Stability against breakup of charges (+1, +3, −1, −2, −1) of masses (5, 3, 1.5, 1.5, 1)

Five point charges move in continuous three-dimensional space, with H = Σ pᵢ²/2mᵢ + Σᵢ<ⱼ qᵢqⱼ/rᵢⱼ and ħ = 1. Particles 1 to 5 have charges +1, +3, −1, −2, −1 and masses 5, 3, 1.5, 1.5, 1. E is the bottom of the spectrum, at zero total momentum. Labels such as 13 name groups of particles. Is there a bound state, and by how much?

All bounds are rounded outwards (lower ones down, upper ones up). Percentages come from the printed numbers and, except the first trial function's, are rounded down.

By the HVZ theorem the continuum starts at the lowest breakup into two fragments. A trial energy proves binding only against lower bounds on those. A fragment with no attraction counts as 0, and a pair with attraction −g/r and ν = 1/mᵢ + 1/mⱼ has −g²/(2ν). Triples are bounded below by a verified local energy (Barta) or by their pairs, and quadruples by a splitting into triples. Upper bounds come from Gaussians or from their own breakups. Rounded outwards:
13: g = 1, ν = 13/15, energy [−0.5770, −0.5769]
14: g = 2, ν = 13/15, energy [−2.3077, −2.3076]
15: g = 1, ν = 1.2, energy [−0.4167, −0.4166]
23: g = 3, ν = 1, energy −4.5
24: g = 6, ν = 1, energy −18
25: g = 3, ν = 4/3, energy −3.375
123: [−4.5061, −4.5000], not shown to be below its pair 23
124: [−18.0218, −18.0000], not shown to be below its pair 24
125: [−3.3796, −3.3750], not shown to be below its pair 25
134: [−2.3118, −2.3076], not shown to be below its pair 14
135: [−0.5779, −0.5769], not shown to be below its pair 13
145: [−2.3106, −2.3076], not shown to be below its pair 14
234: [−18.7309, −18.6902], at least 3.8% below its pair 24
235: [−6.4470, −6.4355], at least 43% below its pair 23
245: [−18.4880, −18.4569], at least 2.5% below its pair 24
1234: [−18.8665, −18.6971]
1235: [−6.4645, −6.4355]
1245: [−18.5908, −18.4752]
1345: [−2.3126, −2.3076]
2345: [−18.8249, −18.6902]

The breakups are:
fragments | their charges | energy
234 + 15 | 0, 0 | [−19.1476, −19.1068]
245 + 13 | 0, 0 | [−19.0650, −19.0338]
1234 + 5 | +1, −1 | [−18.8665, −18.6971]
2345 + 1 | −1, +1 | [−18.8249, −18.6902]
135 + 24 | −1, +1 | [−18.5779, −18.5769]
1245 + 3 | +1, −1 | [−18.5908, −18.4752]
124 + 35 | +2, −2 | [−18.0218, −18.0000]
235 + 14 | +1, −1 | [−8.7547, −8.7431]
145 + 23 | −2, +2 | [−6.8106, −6.8076]
1235 + 4 | +2, −2 | [−6.4645, −6.4355]
134 + 25 | −2, +2 | [−5.6868, −5.6826]
123 + 45 | +3, −3 | [−4.5061, −4.5000]
125 + 34 | +3, −3 | [−3.3796, −3.3750]
1345 + 2 | −3, +3 | [−2.3126, −2.3076]
345 + 12 | −4, +4 | 0
The lowest is 234 + 15.

A first trial function is exp(−Σ aᵢⱼrᵢⱼ²), with a₁₃ = 0.37, a₁₄ = 0.010, a₁₅ = 0.0057, a₂₃ = 0.017, a₂₄ = 10, a₂₅ = 0.17 and the rest zero. Its kinetic energy is (3/2)Σaν ≈ (3/2)(0.37 × 13/15 + 0.010 × 13/15 + 0.0057 × 1.2 + 0.017 × 1 + 10 × 1 + 0.17 × 4/3) ≈ 15.87. Each ⟨1/r⟩ is √(8/(πΩ)), where Ω is the pair's resistance in a network of conductances aᵢⱼ: Ω₁₂ = 31.49, Ω₁₃ = 2.645, Ω₁₄ = 31.52, Ω₁₅ = 35.17, Ω₂₃ = 31.37, Ω₂₄ = 0.09993, Ω₂₅ = 5.725, Ω₃₄ = 31.41, Ω₃₅ = 35.14, Ω₄₅ = 5.823. The potential energy is 3 × 0.2844 − 0.9812 − 2 × 0.2842 − 0.2691 − 3 × 0.2849 − 6 × 5.048 − 3 × 0.6669 + 2 × 0.2847 + 0.2692 + 2 × 0.6613 ≈ −31.95. The total, about −16.08, is 16% short of −19.1476.

Sums of such Gaussians, with every aᵢⱼ locally optimized as a random search adds terms, under a growing cap on their widths, give in ball arithmetic the upper bounds U. Margins are relative, and rounded down.
Gaussians | U | margin below −19.1476 | below −19.1068 (no proof) | seconds
1 | −16.11 | −15.9% | −15.7% | 0.2
4 | −18.81 | −1.77% | −1.56% | 0.5
12 | −18.97 | −0.928% | −0.716% | 1
35 | −19.0284 | −0.623% | −0.411% | 1.9
100 | −19.0331 | −0.598% | −0.386% | 4.5
300 | −19.1410 | −0.0345% | 0.178% | 19

The best U is 0.034 below the fragments' own upper bound, but two upper bounds prove nothing. Binding stays unproved until 234 + 15 can be shown to lie above −19.1410. A separate splitting of H into triples gives E ≥ −19.756, so the binding energy is at most 0.650.

In the last trial state (⟨1/r⟩ is rounded so as to raise the energy, and ⟨r⟩ is uncertified):
pairs | qᵢqⱼ | ⟨1/r⟩ | ⟨r⟩ | ⟨r⟩ of the pair alone
12 | +3 | 0.55903 | 2.27 | –
13 | −1 | 0.77051 | 2.05 | 1.30
14 | −2 | 0.56241 | 2.28 | 0.650
15 | −1 | 0.75500 | 1.96 | 1.80
23 | −3 | 1.2071 | 1.39 | 0.500
24 | −6 | 5.9483 | 0.253 | 0.250
25 | −3 | 0.67205 | 2.33 | 0.667
34 | +2 | 1.1097 | 1.41 | –
35 | +1 | 0.49894 | 2.67 | –
45 | +2 | 0.65023 | 2.34 | –